Raising a lower bound with batches of operators: 5 electrons in 7 orbitals of HBe···H···SiH₃ with H1 1.29 Å from Be and 2.75 Å from Si

The reacting complex HBe···H···SiH₃, with H1 1.29 Å from Be and 2.75 Å from Si, in a straight line. Its heavy atoms lie along y. Bond lengths in Å: Be–H3 1.28. We keep 5 electrons in 7 delocalized ROHF/6-31G* orbitals of the doublet, named by their main parts, and freeze the other 18. Filled in the mean field: 1 = σ(H1–Be) + σ(Be–H3), 2 = σ(H1–Be) − σ(Be–H3). Half filled: 3 = sp(Si). Empty: 4 = px(Be), 5 = pz(Be), 6 = σ*(H1–Be) − σ*(Be–H3), 7 = σ*(H1–Be) + σ*(Be–H3).

Let a_p and b_p remove an up and a down electron from orbital p, and E_pq = a_p†a_q + b_p†b_q. Then H = Σ h_pq E_pq + ½ Σ (pq|rs) (E_pq E_rs − δ_qr E_ps) is defined by these rounded integrals, with h_pq = h_qp and (pq|rs) = (qp|rs) = (rs|pq). Any others are set to zero. That can drop small repulsion integrals, apart from their mean field, which we add to h. With that and the rounding, this H is only a model of the active space. Energies are in millihartree.
h11 = −1727, h22 = −1692, h33 = −1004, h44 = −1287, h55 = −1287, h66 = −1161, h77 = −776, h12 = −48, h13 = 45, h16 = −64, h17 = −14, h23 = 42, h26 = −28, h27 = −56, h36 = −45, h37 = −13, h67 = −40
(11|11) = 399, (11|22) = 400, (11|33) = 181, (11|44) = 332, (11|55) = 332, (11|66) = 377, (11|77) = 403, (22|22) = 428, (22|33) = 168, (22|44) = 323, (22|55) = 323, (22|66) = 384, (22|77) = 421, (33|33) = 411, (33|44) = 152, (33|55) = 152, (33|66) = 169, (33|77) = 171, (44|44) = 365, (44|55) = 326, (44|66) = 326, (44|77) = 328, (55|55) = 365, (55|66) = 326, (55|77) = 328, (66|66) = 379, (66|77) = 399, (77|77) = 441
(12|12) = 160, (13|13) = 8, (14|14) = 42, (15|15) = 42, (16|16) = 65, (17|17) = 53, (23|23) = 7, (24|24) = 14, (25|25) = 14, (26|26) = 74, (27|27) = 72, (45|45) = 19, (46|46) = 46, (47|47) = 12, (56|56) = 46, (57|57) = 12, (67|67) = 132
(11|12) = 28, (11|13) = −25, (11|16) = 36, (11|17) = 10, (11|23) = −26, (11|26) = 15, (11|27) = 25, (11|36) = 11, (11|37) = 6, (11|67) = 23, (22|12) = −29, (22|13) = −20, (22|16) = 51, (22|17) = −6, (22|23) = −26, (22|26) = −18, (22|27) = 42, (22|36) = 12, (22|67) = −25, (33|12) = 53, (33|13) = 20, (33|16) = 16, (33|17) = 16, (33|23) = 22, (33|26) = 27, (33|27) = 10, (33|36) = −19, (33|67) = 42, (44|13) = −22, (44|16) = −30, (44|23) = −19, (44|27) = −28, (44|36) = 17, (44|37) = 10, (55|13) = −22, (55|16) = −30, (55|23) = −19, (55|27) = −28, (55|36) = 17, (55|37) = 10, (66|13) = −21, (66|16) = 37, (66|23) = −23, (66|27) = 40, (66|36) = 12, (77|13) = −23, (77|16) = 54, (77|23) = −27, (77|26) = −5, (77|27) = 50, (77|36) = 11
(12|13) = −13, (12|16) = 11, (12|17) = 47, (12|26) = 89, (12|36) = −9, (12|67) = 135, (13|23) = 7, (13|26) = −6, (13|67) = −10, (14|34) = −7, (14|46) = −41, (15|35) = −7, (15|56) = −41, (16|17) = 10, (16|27) = 62, (16|36) = −6, (16|37) = −7, (16|67) = 9, (17|26) = 56, (17|36) = −6, (17|67) = 58, (24|47) = −11, (25|57) = −11, (26|27) = −11, (26|36) = −7, (26|67) = 89, (27|37) = −8, (27|67) = −6, (34|46) = 7, (35|56) = 7, (36|67) = −9

E₀ is the lowest energy of this finite-basis H for 5 electrons with total spin 1/2. ⟨H⟩ is linear in the moments γ_pq = ⟨E_pq⟩ and Γ(pq|rs) = ⟨E_pq E_rs⟩ − δ_qr γ_ps, the spin-free one- and two-electron reduced density matrices (RDMs). As H is real, we can take the state to be real, with γ_pq = γ_qp and Γ(pq|rs) = Γ(rs|pq) = Γ(qp|sr). Minimizing ⟨H⟩ over all values of the moments that meet a chosen set of necessary conditions is a semidefinite program, and gives a lower bound (the variational 2-RDM method, or bootstrap).

Our operators are the excitations E_pq, the triplet excitations M_pq = √6 b_p†a_q, the singlet pairs S_pq = b_q a_p + b_p a_q, the triplet pairs T_pq = √6 a_q a_p, the hole pairs S† and T†, and c_p = √2 a_p and c†. The square roots only clear fractions. Averaging a state over all directions of its spin leaves γ and Γ unchanged, so we always do so, for trial states too. Then γ and Γ determine the averages of our operators' products, through ⟨a_p†a_q⟩ = γ_pq/2, ⟨a_p†b_r†b_s a_q⟩ = [2Γ(pq|rs) + Γ(ps|rq)]/6 and ⟨a_p†a_r†a_s a_q⟩ = [Γ(pq|rs) − Γ(ps|rq)]/6, and the same with a and b exchanged.

The N-representability conditions that we impose are:
- Sum rules, two for the number of electrons and one for the total spin: Σ γ_pp = 5, Σ_r Γ(pq|rr) = 4γ_pq and Σ Γ(pq|qp) = −4.
- The square O†O has ⟨O†O⟩ ≥ 0 for every real combination O of the operators in a chosen basis, so that their moment matrix ⟨A†B⟩ is positive semidefinite. It has a block for each type of operator, and the constant 1 counts as type E. Complete blocks give the P (S, T), Q (S†, T†) and G (E, M) conditions.

For a cubic operator O, the three-body terms cancel in the anticommutator {O†, O} = O†O + OO†, which we take as its square. So ⟨{O†, O}⟩ ≥ 0 is one more condition on the same moments (Erdahl). Cubic operators in the basis get blocks of their own, with entries ⟨{A†, B}⟩. The blocks Ec and Ma hold the products E_pq c_r (spin 1/2) and M_pq a_r (spin 3/2), and if complete they give the T2 condition. Sc and Ta hold S_pq c_r (spin 1/2) and T_pq a_r (spin 3/2), and give T1. Not all are independent, as S_pq c_r + S_qr c_p + S_rp c_q = 0.

This H is small enough to diagonalize, so we do that first. To make a trial state, we take the main kets of the exact lowest state, and optimize and round their amplitudes. This trial state, which we don't normalize, gives an upper bound. In its kets, pq creates the singlet pair a_p†b_q† + a_q†b_p†, pp creates a_p†b_p†, and a lone p creates a_p†.
ψ = 1000|11 22 3⟩ − 74|11 66 3⟩ − 52|22 44 3⟩ − 52|22 55 3⟩ − 51|22 66 3⟩ + 38|12 67 3⟩ − 36|11 77 3⟩ − 25|22 77 3⟩ − 13|16 22 3⟩ − 12|22 44 1⟩ − 12|22 55 1⟩ − 9|11 66 2⟩ + 8|11 67 3⟩ − 7|22 67 3⟩ + 7|66 77 3⟩ + 6|16 44 3⟩ + 6|16 55 3⟩ − 6|22 66 1⟩ − 6|22 67 1⟩ − 6|26 33 1⟩ + 5|11 27 3⟩ − 5|11 77 2⟩ + 5|44 66 3⟩ + 5|55 66 3⟩ − 4|16 27 3⟩ + 4|22 33 1⟩ + 3|11 44 2⟩ + 3|11 55 2⟩ − 3|27 44 3⟩ − 3|27 55 3⟩ + 2|11 33 6⟩ − 2|12 44 3⟩ − 2|12 55 3⟩ + 2|27 66 3⟩ − |11 67 2⟩ − |12 33 7⟩ − |16 77 3⟩ + |44 77 3⟩ + |55 77 3⟩
Its energy is U ≈ −5079.423, and its correlation energy, counted from its first ket, is 27. The orbitals hold 1.98, 1.98, 1.00, 0.01, 0.01, 0.02 and 0.01 electrons, each rounded separately. By the gap we mean U minus the lower bound, and by a gain or loss a rise or fall of the lower bound. We also use E₀ to judge our progress and decide when to stop.

We start with every linear and quadratic operator in the basis. The bound is then −5081.936.

For a large molecule, one solve for each operator is too slow, so here we add batches of up to 8. A candidate is an operator or small group that would give its block a negative eigenvalue at the minimizer, and its square is that of the lowest eigenvector. In each round we shortlist up to 80 candidates, by cheap estimates that use ψ. Choices are made before rounding, and ties or very near ties are broken arbitrarily. Gains, losses and computed bounds follow from the rounded gaps, so a very small gain or loss shows as zero. Moments, matrix entries, weights and other diagnostics are each rounded from unrounded values, so they can disagree in the last digits, or show as zero when small. Numbers are computed in floating point unless they are called proved. Proved bounds are rounded outwards, and the windows between them come from the printed numbers, as do percentages. By the minimizer we mean the optimal moments, taken near their analytic centre if they aren't unique.

If a square averages to −v at the minimizer, forcing it up to zero should raise the bound by about kv²/2, where k is its stiffness. A new operator often gains more than that, since it allows other squares too. One extra solve gives the stiffness of every square: 1/k = gᵀ(∇²Φ)⁻¹g, where g is the gradient of that average with respect to the independent moments, and Φ = −μ Σ log det is the interior-point solver's barrier, summed over the blocks and scalar inequalities, at the central path's point with μ = gap/200.

Candidates can overlap, if they push the minimizer the same way. With C_ij = g_iᵀ(∇²Φ)⁻¹g_j, the overlap of two is C_ij/√(C_ii C_jj), and a batch's joint estimate is the maximum of w·v − wᵀCw/2 over weights w ≥ 0. We fill batches in several ways: by violation per operator, by estimate per operator, by whatever adds most to the joint estimate per operator, and by estimate within each of the two most promising blocks, if that gives a full batch that is new. To offset the factors √6, we divide the violations in blocks Ma and Ta by 1.5 before comparing them. We then solve again for each batch and keep the best. The gains of single candidates and pairs are shown only for comparison, and the pairs are mostly those with the lowest and highest overlaps.

The dual solution is a certificate: it writes ⟨H⟩ as the bound plus nonnegative terms, such as weighted squares. A term's slack is its value in ψ, so the slacks add up to the gap and show where the bound, or ψ, falls short. In a tight certificate, an operator's square can therefore have a large weight only if the operator nearly annihilates ψ. A certificate's split into squares isn't unique, so squares that we quote in different places can come from different splits.

Round 1. The gap is 2.513.
Slack in each block or other part of the certificate, leaving out any that rounds to zero: E 0.93, M 0.92, S 0.29, S† 0.31, T 0.06.
Terms with most slack, taking at most one from each block: the square of E67 + 0.81 E21 + 0.8 E12 + 2.46 + … with weight 63 has 0.5; the square of M11 − 0.61 M77 − 0.44 M66 − 0.3 M67 + … with weight 24 has 0.5.
The off-diagonal moments that lower the minimizer's energy most, relative to ψ, are Γ(12|21) = −1.962 (−1.949 in ψ; coefficient 160 in ⟨H⟩, counting every term with this moment), Γ(11|23) = 0.035 (0.002 in ψ; coefficient −52 in ⟨H⟩) and Γ(16|27) = −0.103 (−0.091 in ψ; coefficient 124 in ⟨H⟩).
The candidates in any of the batches:
add | lowest eigenvector of the enlarged matrix | eigenvalue −v | eigenvector's square in ψ | k | kv²/2 | gain
E11c7, E12c6, E21c6, E22c7 | 0.7 E12c6 − 0.5 E21c6 + 0.3 E11c7 − 0.3 E22c7 | −0.010 | 0.018 | 3500 | 0.18 | 0.147
E12c3, E13c1, E21c3, E23c2 | 0.6 E21c3 − 0.6 E12c3 + 0.4 E13c1 − 0.4 E23c2 | −0.016 | 0.038 | 570 | 0.073 | 0.054
E31c6, E36c2 | 0.9 E36c2 + 0.4 E31c6 | −0.012 | 0.018 | 250 | 0.018 | 0.019
M11a3, M12a3, M21a3 | 0.6 M12a3 + 0.6 M21a3 + 0.5 M11a3 | −0.031 | 0.017 | 310 | 0.15 | 0.168
M11a6 | M11a6 | −0.00014 | 0.018 | 4700 | <0.001 | 0.000
M22a3 | M22a3 | −0.016 | 0.020 | 110 | 0.014 | 0.012
M44a7 | M44a7 | −0.00086 | 0 | 2900 | 0.001 | 0.000
M55a7 | M55a7 | −0.00086 | 0 | 2900 | 0.001 | 0.000
M76a7 | M76a7 | −0.000085 | 0.00047 | 6500 | <0.001 | 0.000
S26c3, S36c2 | 0.8 S36c2 − 0.6 S26c3 | −0.031 | 0.021 | 94 | 0.045 | 0.036
Some pairs of them:
one | other | overlap | gain from both
E31c6, E36c2 | S26c3, S36c2 | 0.88 | 0.036
M22a3 | S26c3, S36c2 | 0.71 | 0.036
M44a7 | M55a7 | −0.32 | 0.012
The batches:
filled by | candidates | sum of estimates | joint estimate | gain
most violated | S26c3, S36c2; M22a3; M11a3, M12a3, M21a3; E31c6, E36c2 | 0.227 | 0.17 | 0.181
highest estimates | M11a3, M12a3, M21a3; E11c7, E12c6, E21c6, E22c7; M22a3 | 0.344 | 0.29 | 0.278
best joint estimate | M11a3, M12a3, M21a3; E11c7, E12c6, E21c6, E22c7; M22a3 | 0.344 | 0.29 | 0.278
block Ec only | E11c7, E12c6, E21c6, E22c7; E12c3, E13c1, E21c3, E23c2 | 0.253 | 0.19 | 0.170
block Ma only | M11a3, M12a3, M21a3; M22a3; M44a7; M55a7; M11a6; M76a7 | 0.166 | 0.17 | 0.236
We keep E11c7, E12c6, E21c6, E22c7, M11a3, M12a3, M21a3 and M22a3. To see why E11c7 and E22c7 go together, note that (E11c7)†|11 22 3⟩ = (E22c7)†|11 22 3⟩. So this ket of ψ is annihilated by the adjoint of E11c7 − E22c7. Its square averages to 0.12 in ψ, against 7.9 for E11c7 alone. The new certificate has E22c7 in the square of E12c6 − 0.71 E21c6 − 0.48 E22c7 + 0.48 E11c7, with weight 10.

Round 2. The gap is 2.235.
The candidates in any of the batches:
add | eigenvector | −v | in ψ | k | kv²/2 | gain
E11c3, E13c1 | 0.9 E13c1 + 0.4 E11c3 + 0.1 E12c6 − 0.08 E21c6 + … | −0.0071 | 0.0089 | 1000 | 0.025 | 0.027
E11c3, E13c1, E23c1 | 0.9 E13c1 + 0.4 E11c3 − 0.2 E23c1 + 0.1 E12c6 + … | −0.0087 | 0.010 | 1100 | 0.042 | 0.036
E17c1 | 0.8 E17c1 + 0.5 E11c7 − 0.1 E21c6 + 0.1 E12c6 + … | −0.00092 | 0.0074 | 25000 | 0.011 | 0.018
E44c7 | 0.7 E12c6 − 0.5 E21c6 + 0.4 E11c7 + 0.2 E44c7 + … | −0.0012 | 0.014 | 12000 | 0.009 | 0.012
E71c1 | 0.7 E12c6 − 0.6 E21c6 − 0.3 E22c7 + 0.03 E71c1 + … | −0.0014 | 0.017 | 15000 | 0.015 | 0.027
E72c2 | 0.8 E12c6 − 0.4 E21c6 + 0.3 E11c7 − 0.05 E72c2 + … | −0.0035 | 0.015 | 12000 | 0.074 | 0.072
E76c6 | 0.7 E12c6 − 0.4 E21c6 + 0.3 E11c7 + 0.3 E76c6 + … | −0.0016 | 0.014 | 15000 | 0.019 | 0.030
M11a2 | 0.9 M11a2 − 0.3 M22a3 − 0.2 M21a3 − 0.2 M12a3 + … | −0.0032 | 0.0072 | 1500 | 0.008 | 0.015
M11a6, M12a7, M71a2 | M11a6 + 0.3 M12a7 − 0.07 M12a3 − 0.04 M11a3 + … | −0.013 | 0.0030 | 5800 | 0.49 | 0.290
M11a6, M71a2 | M11a6 − 0.1 M12a3 − 0.05 M11a3 − 0.04 M71a2 + … | −0.0089 | 0.010 | 4600 | 0.18 | 0.124
M11a7, M12a6 | 0.8 M11a7 + 0.6 M12a6 − 0.2 M11a3 + 0.1 M12a3 + … | −0.0063 | 0.0049 | 2700 | 0.054 | 0.102
M21a2 | 0.5 M11a3 + 0.5 M21a3 + 0.5 M12a3 + 0.4 M21a2 + … | −0.0026 | 0.012 | 720 | 0.002 | 0.005
M44a7 | M44a7 | −0.00085 | 0 | 3300 | 0.001 | 0.000
S13c7, S23c6, S33c6 | 0.7 S23c6 + 0.6 S33c6 + 0.4 S13c7 | −0.0089 | 0.0048 | 1200 | 0.048 | 0.036
Some pairs of them:
one | other | overlap | gain from both
E11c3, E13c1, E23c1 | M21a2 | −0.24 | 0.048
E11c3, E13c1, E23c1 | S13c7, S23c6, S33c6 | 0.25 | 0.054
E44c7 | E71c1 | 0.73 | 0.039
E72c2 | E76c6 | 0.91 | 0.074
The batches:
filled by | candidates | sum of estimates | joint estimate | gain
most violated | E11c3, E13c1; E72c2; S13c7, S23c6, S33c6; M11a6, M71a2 | 0.327 | 0.30 | 0.234
highest estimates | M11a6, M12a7, M71a2; E72c2; M11a7, M12a6; E76c6; E71c1 | 0.652 | 0.52 | 0.430
best joint estimate | M11a6, M12a7, M71a2; E72c2; S13c7, S23c6, S33c6; M21a2 | 0.614 | 0.58 | 0.410
block Ma only | M11a6, M12a7, M71a2; M11a7, M12a6; M11a2; M21a2; M44a7 | 0.555 | 0.50 | 0.362
block Ec only | E72c2; E76c6; E71c1; E11c3, E13c1, E23c1; E17c1; E44c7 | 0.170 | 0.11 | 0.193
We keep E71c1, E72c2, E76c6, M11a6, M11a7, M12a6, M12a7 and M71a2. The new certificate has E72c2 in the square of E12c6 − 0.62 E21c6 + 0.32 E11c7 − 0.04 E72c2 + …, with weight 14.

Round 3. The gap is 1.805.
Slack by part: E 0.61, M 0.24, S 0.24, S† 0.25, T 0.07, Ec 0.29, Ma 0.11.
Terms with most slack: the square of E26 − 0.81 E22 + 0.78 E67 + 2.82 + … with weight 71 has 0.30; the square of E12c6 − 0.62 E21c6 + 0.32 E11c7 − 0.32 E22c7 + … with weight 14 has 0.29; the square of S11† + 0.55 S22† + 0.44 S12† + 0.23 S16† + … with weight 62 has 0.15.
The candidates in any of the batches:
add | eigenvector | −v | in ψ | k | kv²/2 | gain
E31c6, E32c7, E33c7, E66c7 | 0.5 E12c6 + 0.4 E31c6 − 0.4 E21c6 + 0.4 E32c7 + … | −0.0048 | 0.0089 | 2500 | 0.029 | 0.043
E67c6 | 0.9 E12c6 − 0.3 E21c6 + 0.3 E67c6 + 0.2 E11c7 + … | −0.0018 | 0.0090 | 18000 | 0.029 | 0.037
E74c4 | 0.7 E12c6 − 0.5 E21c6 + 0.3 E74c4 + 0.2 E11c7 + … | −0.0010 | 0.012 | 26000 | 0.013 | 0.020
E75c5 | 0.7 E12c6 − 0.5 E21c6 + 0.3 E75c5 + 0.2 E11c7 + … | −0.0010 | 0.012 | 26000 | 0.013 | 0.020
E77c7 | 0.8 E12c6 − 0.4 E21c6 − 0.4 E77c7 + 0.2 E11c7 + … | −0.0010 | 0.010 | 42000 | 0.021 | 0.025
M21a2 | 0.6 M21a2 + 0.5 M21a3 + 0.4 M12a3 + 0.4 M11a3 + … | −0.0072 | 0.011 | 360 | 0.009 | 0.027
M22a6 | 0.7 M11a6 − 0.5 M22a6 + 0.5 M12a7 + 0.2 M21a3 + … | −0.0048 | 0.0025 | 3200 | 0.037 | 0.120
M22a7 | 0.6 M22a3 + 0.5 M22a7 − 0.4 M12a6 + 0.4 M11a3 + … | −0.0033 | 0.0054 | 940 | 0.005 | 0.009
M31a2 | 0.9 M11a6 + 0.4 M12a7 − 0.1 M12a6 + 0.022 M31a2 + … | −0.0014 | 0.0024 | 33000 | 0.032 | 0.039
M32a6 | 0.6 M11a6 + 0.5 M12a6 + 0.5 M32a6 + 0.4 M11a7 + … | −0.0033 | 0.0069 | 2500 | 0.014 | 0.021
M41a4 | 0.7 M11a6 + 0.7 M41a4 + 0.3 M12a7 − 0.07 M12a6 + … | −0.0016 | 0.0010 | 6100 | 0.008 | 0.009
M51a5 | 0.7 M11a6 + 0.7 M51a5 + 0.3 M12a7 − 0.07 M12a6 + … | −0.0016 | 0.0010 | 6100 | 0.008 | 0.009
M61a3 | 0.9 M11a6 + 0.3 M12a7 − 0.2 M11a3 + 0.03 M61a3 + … | −0.0018 | 0.0030 | 11000 | 0.018 | 0.034
M76a7 | 0.9 M76a7 + 0.5 M11a6 + 0.1 M12a7 − 0.09 M12a6 + … | −0.0025 | 0.00089 | 11000 | 0.034 | 0.039
S13c7, S23c6, S33c6 | 0.7 S33c6 + 0.7 S23c6 + 0.3 S13c7 | −0.0092 | 0.0046 | 1100 | 0.047 | 0.031
S23c6, S26c3, S33c6 | 0.7 S33c6 + 0.6 S23c6 − 0.4 S26c3 | −0.010 | 0.010 | 350 | 0.018 | 0.014
Some pairs of them:
one | other | overlap | gain from both
E31c6, E32c7, E33c7, E66c7 | M21a2 | 0.73 | 0.057
E67c6 | E77c7 | 0.85 | 0.038
M21a2 | M51a5 | 0.01 | 0.038
M41a4 | M51a5 | −0.23 | 0.049
The batches:
filled by | candidates | sum of estimates | joint estimate | gain
most violated | M21a2; M22a6; S23c6, S26c3, S33c6; M22a7; M32a6; E67c6 | 0.112 | 0.070 | 0.204
highest estimates | M22a6; M76a7; M31a2; E67c6; E77c7; M61a3; E74c4; E75c5 | 0.197 | 0.15 | 0.355
best joint estimate | M22a6; M76a7; E74c4; M31a2; M61a3; S13c7, S23c6, S33c6 | 0.181 | 0.18 | 0.357
block Ma only | M22a6; M76a7; M31a2; M61a3; M32a6; M21a2; M41a4; M51a5 | 0.160 | 0.14 | 0.467
block Ec only | E67c6; E77c7; E74c4; E75c5; E31c6, E32c7, E33c7, E66c7 | 0.105 | 0.058 | 0.118
We keep M21a2, M22a6, M31a2, M32a6, M41a4, M51a5, M61a3 and M76a7.

Round 4. The gap is 1.338.
Terms with most slack: the square of E22 + 0.98 E44 + 0.98 E55 − 3.85 + … with weight 117 has 0.21; the square of S11† + 0.56 S22† + 0.32 S12† + 0.24 S16† + … with weight 71 has 0.12.
The candidates in any of the batches:
add | eigenvector | −v | in ψ | k | kv²/2 | gain
E12c7, E33c7, E44c7, E55c7 | 0.7 E12c6 − 0.5 E21c6 + 0.4 E11c7 − 0.2 E22c7 + … | −0.0029 | 0.0078 | 12000 | 0.050 | 0.035
E67c6 | 0.8 E12c6 − 0.4 E21c6 + 0.2 E67c6 + 0.2 E11c7 + … | −0.0015 | 0.010 | 12000 | 0.014 | 0.014
E74c4 | 0.7 E12c6 − 0.6 E21c6 + 0.3 E74c4 + 0.2 E11c7 + … | −0.0011 | 0.013 | 14000 | 0.008 | 0.008
E75c5 | 0.7 E12c6 − 0.6 E21c6 + 0.3 E75c5 + 0.2 E11c7 + … | −0.0011 | 0.013 | 14000 | 0.008 | 0.008
E77c7 | 0.7 E12c6 − 0.5 E21c6 − 0.4 E77c7 + 0.2 E11c7 + … | −0.00085 | 0.012 | 16000 | 0.006 | 0.008
M43a4 | M43a4 + 0.2 M41a4 + 0.07 M22a3 + 0.05 M11a3 + … | −0.0032 | 0.00006 | 210 | 0.001 | 0.000
M53a5 | M53a5 + 0.2 M51a5 + 0.07 M22a3 + 0.05 M11a3 + … | −0.0032 | 0.00006 | 210 | 0.001 | 0.000
M63a6, M73a7 | 0.8 M63a6 + 0.4 M73a7 − 0.2 M11a7 − 0.2 M12a6 + … | −0.0065 | 0.0048 | 250 | 0.005 | 0.012
S13c7, S23c6, S26c3, S33c6 | 0.7 S33c6 + 0.5 S23c6 + 0.4 S13c7 − 0.4 S26c3 | −0.010 | 0.0062 | 630 | 0.032 | 0.031
S13c7, S23c6, S33c6 | 0.7 S33c6 + 0.6 S23c6 + 0.4 S13c7 | −0.0069 | 0.0047 | 1200 | 0.029 | 0.026
Some pairs of them:
one | other | overlap | gain from both
E67c6 | E77c7 | 0.91 | 0.014
E74c4 | E77c7 | 0.89 | 0.015
M43a4 | M53a5 | −0.30 | 0.005
M53a5 | S13c7, S23c6, S33c6 | 0.02 | 0.026
The batches:
filled by | candidates | sum of estimates | joint estimate | gain
most violated | S13c7, S23c6, S26c3, S33c6; M43a4; M53a5; M63a6, M73a7 | 0.039 | 0.037 | 0.063
highest estimates | E67c6; E12c7, E33c7, E44c7, E55c7; S13c7, S23c6, S33c6 | 0.093 | 0.090 | 0.100
best joint estimate | E67c6; E12c7, E33c7, E44c7, E55c7; S13c7, S23c6, S33c6 | 0.093 | 0.090 | 0.100
block Ec only | E67c6; E12c7, E33c7, E44c7, E55c7; E74c4; E75c5; E77c7 | 0.086 | 0.050 | 0.094
We keep E12c7, E33c7, E44c7, E55c7, E67c6, S13c7, S23c6 and S33c6. The new certificate has E33c7 in the square of E12c6 + 0.48 E11c7 − 0.41 E21c6 − 0.28 E33c7 + …, with weight 13.

Round 5. The gap is 1.238.
Slack by part: E 0.41, M 0.14, S 0.20, S† 0.14, T 0.05, Ec 0.11, Ma 0.16, Sc 0.03.
Off the diagonal, the energy is lowered most by Γ(11|23) = 0.022 (0.002 in ψ; coefficient −52 in ⟨H⟩), Γ(16|27) = −0.097 (−0.091 in ψ; coefficient 124 in ⟨H⟩) and Γ(22|23) = 0.014 (0.000 in ψ; coefficient −52 in ⟨H⟩).
The candidates in any of the batches:
add | eigenvector | −v | in ψ | k | kv²/2 | gain
E11c2 | 0.7 E12c6 + 0.3 E11c7 − 0.3 E21c6 − 0.006 E11c2 + … | −0.00023 | 0.0040 | 79000 | 0.002 | 0.007
E12c1 | 0.7 E12c6 + 0.3 E11c7 − 0.3 E21c6 + 0.011 E12c1 + … | −0.00025 | 0.0040 | 80000 | 0.003 | 0.007
E16c7 | 0.7 E12c6 + 0.3 E11c7 − 0.3 E21c6 − 0.009 E16c7 + … | −0.00029 | 0.0039 | 79000 | 0.003 | 0.008
E17c6 | 0.7 E12c6 + 0.3 E11c7 + 0.3 E67c6 + 0.011 E17c6 + … | −0.00045 | 0.0037 | 74000 | 0.007 | 0.012
E22c2 | 0.7 E12c6 + 0.3 E11c7 − 0.3 E21c6 − 0.012 E22c2 + … | −0.00029 | 0.0040 | 79000 | 0.003 | 0.008
E32c6 | 0.7 E12c6 + 0.3 E11c7 − 0.3 E21c6 − 0.2 E32c6 + … | −0.00065 | 0.0043 | 13000 | 0.003 | 0.008
E74c4, E75c5 | 0.6 E12c6 − 0.4 E21c6 + 0.3 E11c7 + 0.2 E74c4 + … | −0.0010 | 0.0039 | 58000 | 0.029 | 0.026
M11a2 | 0.6 M11a2 − 0.6 M11a6 + 0.3 M11a3 + 0.2 M21a2 + … | −0.0020 | 0.0050 | 2000 | 0.004 | 0.008
M31a6 | 0.7 M11a6 + 0.4 M12a7 + 0.3 M41a4 − 0.2 M31a6 + … | −0.00092 | 0.0019 | 12000 | 0.005 | 0.016
M31a7 | 0.6 M32a6 + 0.4 M21a2 + 0.3 M31a7 + 0.3 M11a6 + … | −0.0025 | 0.0070 | 1100 | 0.003 | 0.006
M43a4 | M43a4 + 0.2 M41a4 + 0.09 M22a3 + 0.06 M11a3 + … | −0.0030 | 0.00005 | 270 | 0.001 | 0.001
M53a5 | M53a5 + 0.2 M51a5 + 0.09 M22a3 + 0.06 M11a3 + … | −0.0030 | 0.00005 | 270 | 0.001 | 0.001
S13c2 | 0.7 S33c6 + 0.6 S23c6 + 0.4 S13c7 − 0.03 S13c2 | −0.0023 | 0.0048 | 4700 | 0.012 | 0.015
S13c6, S23c7, S33c7 | 0.6 S33c7 + 0.4 S13c6 + 0.4 S23c7 + 0.4 S13c7 + … | −0.0066 | 0.0023 | 2400 | 0.052 | 0.056
S23c1 | 0.7 S33c6 + 0.6 S23c6 + 0.4 S13c7 + 0.03 S23c1 | −0.0013 | 0.0045 | 5900 | 0.005 | 0.009
S26c7 | 0.6 S33c6 + 0.6 S23c6 + 0.4 S26c7 + 0.4 S13c7 | −0.0017 | 0.0048 | 2800 | 0.004 | 0.008
S26c7, S27c6 | 0.6 S23c6 + 0.5 S33c6 + 0.4 S26c7 − 0.3 S27c6 + … | −0.0039 | 0.0037 | 1000 | 0.008 | 0.014
S27c6 | 0.6 S33c6 + 0.6 S23c6 + 0.4 S13c7 − 0.3 S27c6 | −0.0016 | 0.0051 | 3000 | 0.004 | 0.008
S37c2 | 0.7 S33c6 + 0.6 S23c6 + 0.4 S13c7 + 0.2 S37c2 | −0.00067 | 0.0050 | 3800 | 0.001 | 0.003
Some pairs of them:
one | other | overlap | gain from both
E11c2 | E12c1 | 1.00 | 0.007
E12c1 | E22c2 | 1.00 | 0.009
E22c2 | S37c2 | 0.01 | 0.011
M43a4 | M53a5 | −0.24 | 0.007
The batches:
filled by | candidates | sum of estimates | joint estimate | gain
most violated | S13c2; S13c6, S23c7, S33c7; M43a4; M53a5; S26c7, S27c6 | 0.074 | 0.063 | 0.090
highest estimates | S13c6, S23c7, S33c7; E74c4, E75c5; S13c2; E17c6; M31a6 | 0.105 | 0.082 | 0.112
best joint estimate | S13c6, S23c7, S33c7; E74c4, E75c5; S13c2; M11a2; M31a7 | 0.100 | 0.086 | 0.111
block Sc only | S13c6, S23c7, S33c7; S13c2; S23c1; S26c7; S27c6; S37c2 | 0.078 | 0.058 | 0.095
block Ec only | E74c4, E75c5; E17c6; E16c7; E22c2; E32c6; E12c1; E11c2 | 0.050 | 0.031 | 0.069
We keep E17c6, E74c4, E75c5, M31a6, S13c2, S13c6, S23c7 and S33c7.

Round 6. The gap is 1.126.
The candidates in any of the batches:
add | eigenvector | −v | in ψ | k | kv²/2 | gain
E22c2 | 0.7 E12c6 − 0.3 E21c6 + 0.3 E11c7 − 0.011 E22c2 + … | −0.00024 | 0.0027 | 110000 | 0.003 | 0.007
E66c7 | 0.5 E12c6 − 0.5 E76c6 − 0.4 E21c6 − 0.2 E66c7 + … | −0.00056 | 0.0024 | 54000 | 0.008 | 0.013
M11a2 | 0.6 M11a2 − 0.5 M11a6 − 0.3 M22a3 − 0.3 M11a7 + … | −0.0016 | 0.0078 | 1400 | 0.002 | 0.004
M31a7 | 0.6 M32a6 + 0.4 M31a7 + 0.4 M21a2 + 0.3 M11a6 + … | −0.0033 | 0.0077 | 1300 | 0.007 | 0.013
M43a4 | M43a4 + 0.3 M41a4 + 0.04 M22a3 + 0.03 M11a3 + … | −0.0021 | 0.00001 | 260 | 0.001 | 0.000
M44a6 | 0.9 M76a7 − 0.3 M44a6 − 0.2 M22a6 + 0.1 M41a4 + … | −0.00049 | 0.00052 | 11000 | 0.001 | 0.000
M44a7 | M44a7 + 0.2 M41a4 + 0.1 M11a6 + 0.07 M12a7 + … | −0.00090 | 0.000031 | 3100 | 0.001 | 0.000
M53a5 | M53a5 + 0.3 M51a5 + 0.04 M22a3 + 0.03 M11a3 + … | −0.0021 | 0.00001 | 260 | 0.001 | 0.000
M53a5, M63a6, M73a7 | 0.6 M63a6 − 0.6 M53a5 + 0.4 M73a7 − 0.2 M11a7 + … | −0.0039 | 0.0028 | 750 | 0.006 | 0.009
M55a7 | M55a7 + 0.2 M51a5 + 0.1 M11a6 + 0.07 M12a7 + … | −0.00090 | 0.000031 | 3100 | 0.001 | 0.000
M71a3 | 0.7 M11a6 + 0.4 M76a7 + 0.4 M12a7 + 0.007 M71a3 + … | −0.00015 | 0.0015 | 220000 | 0.002 | 0.007
M73a6 | 0.9 M76a7 − 0.4 M11a6 − 0.2 M12a7 + 0.2 M73a6 + … | −0.00072 | 0.0017 | 6100 | 0.002 | 0.003
S12c7, S22c6 | 0.5 S22c6 + 0.5 S12c7 − 0.4 S23c6 + 0.3 S13c6 + … | −0.0024 | 0.0046 | 1500 | 0.004 | 0.006
S16c3 | 0.7 S33c7 + 0.5 S23c7 + 0.3 S13c6 − 0.2 S16c3 + … | −0.00085 | 0.0049 | 4300 | 0.002 | 0.005
S26c3, S33c1, S33c2 | 0.7 S33c2 + 0.5 S33c1 + 0.3 S26c3 + 0.3 S33c7 + … | −0.0049 | 0.0040 | 890 | 0.011 | 0.027
S26c7, S27c6 | 0.6 S23c6 + 0.4 S26c7 + 0.4 S33c6 − 0.4 S27c6 + … | −0.0039 | 0.0044 | 810 | 0.006 | 0.013
S33c1, S33c2 | 0.6 S33c2 + 0.5 S33c1 + 0.4 S33c7 + 0.3 S13c6 + … | −0.0033 | 0.0025 | 1200 | 0.007 | 0.021
S36c7 | 0.6 S33c7 + 0.4 S13c7 + 0.4 S23c7 − 0.015 S36c7 + … | −0.00040 | 0.0015 | 14000 | 0.001 | 0.003
Some pairs of them:
one | other | overlap | gain from both
E22c2 | E66c7 | 0.38 | 0.020
M43a4 | M53a5, M63a6, M73a7 | −0.45 | 0.026
M44a6 | M44a7 | 0.85 | 0.000
M44a7 | S33c1, S33c2 | −0.08 | 0.022
The batches:
filled by | candidates | sum of estimates | joint estimate | gain
most violated | M31a7; S26c7, S27c6; S33c1, S33c2; M43a4; M53a5; M11a2 | 0.024 | 0.018 | 0.050
highest estimates | E66c7; M31a7; S26c3, S33c1, S33c2; E22c2; S26c7, S27c6 | 0.035 | 0.028 | 0.066
best joint estimate | E66c7; M31a7; S33c1, S33c2; M71a3; M44a7; M55a7; S36c7 | 0.027 | 0.033 | 0.072
block Sc only | S26c3, S33c1, S33c2; S26c7, S27c6; S12c7, S22c6; S16c3 | 0.023 | 0.019 | 0.051
block Ma only | M31a7; M71a3; M53a5, M63a6, M73a7; M11a2; M73a6; M44a6 | 0.020 | 0.015 | 0.043
We keep E66c7, M31a7, M44a7, M55a7, M71a3, S33c1, S33c2 and S36c7.

Round 7. The gap is 1.054.
The candidates in any of the batches:
add | eigenvector | −v | in ψ | k | kv²/2 | gain
E26c6 | 0.5 E12c6 − 0.5 E76c6 − 0.3 E21c6 + 0.009 E26c6 + … | −0.00015 | 0.0023 | 160000 | 0.002 | 0.005
M32a7 | 0.5 M41a4 + 0.5 M51a5 − 0.3 M32a6 − 0.2 M32a7 + … | −0.00060 | 0.0036 | 5200 | 0.001 | 0.007
M43a4 | M43a4 + 0.2 M41a4 + 0.07 M44a7 + 0.03 M11a3 + … | −0.0037 | 0.00002 | 220 | 0.002 | 0.002
M43a5, M53a4 | 0.7 M43a5 + 0.7 M53a4 | −0.0037 | 0 | 670 | 0.005 | 0.004
M53a5 | M53a5 + 0.2 M51a5 + 0.07 M55a7 + 0.03 M11a3 + … | −0.0037 | 0.00002 | 220 | 0.002 | 0.002
M63a6 | 0.5 M11a6 + 0.5 M76a7 − 0.3 M11a3 − 0.2 M63a6 + … | −0.00042 | 0.0032 | 19000 | 0.002 | 0.008
M66a7 | 0.6 M44a7 + 0.6 M55a7 − 0.4 M66a7 + 0.2 M11a6 + … | −0.00064 | 0.0012 | 8900 | 0.002 | 0.007
M72a3 | 0.6 M76a7 + 0.5 M11a6 + 0.3 M12a7 − 0.005 M72a3 + … | −0.000069 | 0.0012 | 320000 | 0.001 | 0.005
M73a6 | 0.8 M76a7 − 0.4 M11a6 − 0.3 M12a7 + 0.2 M73a6 + … | −0.00070 | 0.0015 | 6400 | 0.002 | 0.003
S12c3 | 0.8 S33c6 + 0.5 S23c6 − 0.3 S33c2 − 0.018 S12c3 + … | −0.00048 | 0.0038 | 6600 | 0.001 | 0.004
S12c7, S22c6 | 0.5 S22c6 + 0.5 S12c7 − 0.4 S23c6 + 0.4 S13c6 + … | −0.0031 | 0.0046 | 1100 | 0.005 | 0.011
S12c7, S22c6, S66c1 | 0.6 S22c6 + 0.5 S12c7 − 0.4 S23c6 + 0.3 S13c6 + … | −0.0045 | 0.0039 | 1500 | 0.015 | 0.036
S23c1 | 0.8 S33c6 + 0.5 S23c6 − 0.3 S33c2 + 0.018 S23c1 + … | −0.00048 | 0.0038 | 6600 | 0.001 | 0.004
S26c3 | 0.7 S33c2 + 0.5 S33c1 + 0.4 S26c3 + 0.2 S33c7 + … | −0.0018 | 0.0042 | 1400 | 0.002 | 0.006
S27c6 | 0.6 S23c6 + 0.6 S33c6 + 0.3 S13c7 − 0.2 S27c6 + … | −0.00078 | 0.0052 | 2100 | 0.001 | 0.004
S36c2 | 0.7 S33c2 + 0.5 S33c1 − 0.3 S36c2 − 0.3 S23c6 + … | −0.0016 | 0.0028 | 2100 | 0.003 | 0.006
S66c3 | 0.8 S33c2 + 0.6 S33c1 + 0.2 S33c7 + 0.021 S66c3 + … | −0.0016 | 0.0020 | 2700 | 0.003 | 0.013
Some pairs of them:
one | other | overlap | gain from both
M43a4 | M53a5 | −0.36 | 0.007
M63a6 | S12c7, S22c6 | 0.09 | 0.019
S12c3 | S23c1 | 1.00 | 0.004
S26c3 | S36c2 | 0.95 | 0.006
The batches:
filled by | candidates | sum of estimates | joint estimate | gain
most violated | M43a4; M53a5; S26c3; S66c3; S36c2; S12c7, S22c6; S27c6 | 0.018 | 0.012 | 0.041
highest estimates | S12c7, S22c6, S66c1; S66c3; S36c2; M43a5, M53a4; S26c3 | 0.028 | 0.022 | 0.060
best joint estimate | S12c7, S22c6, S66c1; S66c3; M66a7; E26c6; M73a6; M72a3 | 0.025 | 0.025 | 0.076
block Sc only | S12c7, S22c6, S66c1; S66c3; S36c2; S26c3; S12c3; S23c1 | 0.025 | 0.020 | 0.063
block Ma only | M43a5, M53a4; M66a7; M63a6; M73a6; M43a4; M53a5; M32a7 | 0.016 | 0.011 | 0.037
We keep E26c6, M66a7, M72a3, M73a6, S12c7, S22c6, S66c1 and S66c3.

Round 8. The gap is 0.978.
Terms with most slack: the square of E26 + 0.44 E67 + 0.39 E17 + 0.72 + … with weight 108 has 0.12; the square of M11a6 + 0.83 M76a7 + 0.62 M12a7 − 0.51 M22a6 + … with weight 35 has 0.09.
The candidates in any of the batches:
add | eigenvector | −v | in ψ | k | kv²/2 | gain
M11a2 | 0.6 M11a2 + 0.6 M11a3 + 0.3 M12a3 + 0.2 M21a3 + … | −0.0022 | 0.0059 | 1700 | 0.004 | 0.009
M16a7 | 0.6 M66a7 − 0.4 M11a7 − 0.4 M12a6 + 0.017 M16a7 + … | −0.0011 | 0.0023 | 11000 | 0.007 | 0.011
M32a7 | 0.5 M44a7 + 0.5 M55a7 + 0.4 M41a4 − 0.2 M32a7 + … | −0.00071 | 0.0016 | 7300 | 0.002 | 0.008
M42a4 | 0.7 M42a4 − 0.4 M32a6 − 0.3 M11a3 − 0.3 M11a6 + … | −0.0010 | 0.0036 | 2100 | 0.001 | 0.001
M43a4 | M43a4 + 0.3 M41a4 − 0.03 M31a6 + … | −0.0018 | 0.00005 | 220 | <0.001 | 0.000
M52a5 | 0.7 M52a5 − 0.4 M32a6 − 0.3 M11a3 − 0.3 M11a6 + … | −0.0010 | 0.0036 | 2100 | 0.001 | 0.001
M53a5 | M53a5 + 0.3 M51a5 − 0.03 M31a6 + … | −0.0018 | 0.00005 | 220 | <0.001 | 0.000
M62a6 | 0.6 M11a6 + 0.3 M66a7 + 0.3 M12a7 − 0.1 M62a6 + … | −0.00025 | 0.0019 | 40000 | 0.001 | 0.005
M63a6 | 0.4 M76a7 + 0.4 M11a6 − 0.4 M11a3 − 0.2 M63a6 + … | −0.00056 | 0.0035 | 14000 | 0.002 | 0.007
M63a7 | 0.7 M76a7 − 0.4 M44a7 − 0.4 M55a7 + 0.2 M63a7 + … | −0.00079 | 0.0015 | 4800 | 0.001 | 0.005
S12c6 | 0.5 S22c6 + 0.5 S12c7 − 0.4 S23c6 + 0.2 S12c6 + … | −0.00092 | 0.0025 | 15000 | 0.006 | 0.016
S16c2 | 0.5 S23c6 − 0.4 S22c6 − 0.4 S12c7 + 0.4 S16c2 + … | −0.0010 | 0.0033 | 7500 | 0.004 | 0.013
S22c7 | 0.6 S22c6 + 0.6 S12c7 − 0.2 S33c7 − 0.1 S22c7 + … | −0.00059 | 0.0015 | 23000 | 0.004 | 0.011
S26c1 | 0.6 S22c6 + 0.6 S12c7 − 0.4 S26c1 − 0.3 S23c6 + … | −0.00079 | 0.0018 | 15000 | 0.005 | 0.011
S26c3 | 0.7 S33c2 + 0.5 S33c1 + 0.4 S26c3 + 0.2 S13c6 + … | −0.0019 | 0.0033 | 1800 | 0.003 | 0.008
S36c2 | 0.7 S33c2 + 0.5 S33c1 − 0.3 S36c2 − 0.2 S23c6 + … | −0.0018 | 0.0023 | 2500 | 0.004 | 0.008
S66c7 | 0.6 S22c6 + 0.6 S12c7 − 0.3 S33c7 + 0.008 S66c7 + … | −0.00053 | 0.0016 | 27000 | 0.004 | 0.010
S67c2 | 0.6 S12c7 + 0.6 S22c6 − 0.3 S23c6 − 0.2 S67c2 + … | −0.00063 | 0.0025 | 36000 | 0.007 | 0.013
Some pairs of them:
one | other | overlap | gain from both
M43a4 | M53a5 | −0.34 | 0.003
M53a5 | S36c2 | 0.06 | 0.008
S22c7 | S66c7 | 0.86 | 0.012
S26c3 | S36c2 | 0.95 | 0.008
The batches:
filled by | candidates | sum of estimates | joint estimate | gain
most violated | S26c3; S36c2; M11a2; M43a4; M53a5; S16c2; S12c6; S26c1 | 0.026 | 0.015 | 0.040
highest estimates | S67c2; S12c6; M16a7; S26c1; S16c2; M11a2; S22c7; S36c2 | 0.041 | 0.021 | 0.061
best joint estimate | S67c2; M16a7; S36c2; M11a2; S12c6; S22c7; M32a7; S26c1 | 0.039 | 0.022 | 0.068
block Sc only | S67c2; S12c6; S26c1; S16c2; S22c7; S36c2; S66c7; S26c3 | 0.037 | 0.015 | 0.047
block Ma only | M16a7; M11a2; M63a6; M32a7; M63a7; M62a6; M42a4; M52a5 | 0.019 | 0.010 | 0.042
We keep M11a2, M16a7, M32a7, S12c6, S22c7, S26c1, S36c2 and S67c2. Note that (M66a7)†|16 22 3⟩ = (M16a7)†|11 22 3⟩. These kets have amplitudes −13 and 1000 in ψ, so they cancel in the adjoint of M66a7 + 0.013 M16a7. Its square averages to 0.00084 in ψ, against 0.0018 for M66a7 alone.

With 64 operators added, the bound is −5080.333 and the gap is 0.910. We stop here to keep the program small.

To judge what completing one block would gain, we can add up kv²/2 over the negative eigenvectors that it would have at the last minimizer:
block | lowest eigenvalue | Σ kv²/2 | gain
Ma | −0.0056 | 0.076 | 0.221
Sc | −0.012 | 0.18 | 0.409
Ta | 0.0018 | 0 | 0.000
Completing every cubic block would leave a gap of 0.162.

The sum-of-squares certificate for the conditions that we chose, rounded to rational numbers and verified in exact arithmetic, proves E₀ ≥ −5080.333. These are some of its main squares:
weight | operator | slack
71 | S11† + 0.58 S22† + 0.19 S16† + 0.16 S27† + … | 0.08
38 | M76a7 + 0.72 M11a6 + 0.47 M12a7 − 0.46 M22a6 + … | 0.06
15 | M11a6 + 0.64 M12a7 + 0.51 M41a4 + 0.51 M51a5 + … | 0.03
14 | S12c7 + 0.95 S22c6 − 0.3 S66c1 − 0.21 S67c2 + … | 0.05
11 | E76c6 − 0.64 E12c6 + 0.53 E21c6 − 0.39 E74c4 + … | 0.06
10 | S33c6 + 0.58 S23c6 + 0.56 S13c7 + 0.53 S33c7 + … | 0.04
Since E76c6 takes an electron from the nearly empty orbital 6, and its adjoint takes an electron from the nearly empty orbital 7, both nearly annihilate ψ, and its square averages to only 0.020 there.
Since S23c6 takes an electron from the nearly empty orbital 6, and its adjoint puts an electron into the nearly full orbital 2, both nearly annihilate ψ, and its square averages to only 0.015 there.

With the trial state, we have proved −5080.333 ≤ E₀ ≤ −5079.422, a window of 0.911, or 3.4% of ψ's correlation energy. Our earlier diagonalization gave E₀ ≈ −5079.478, so the lower bound is off by 0.855 and the upper by 0.056.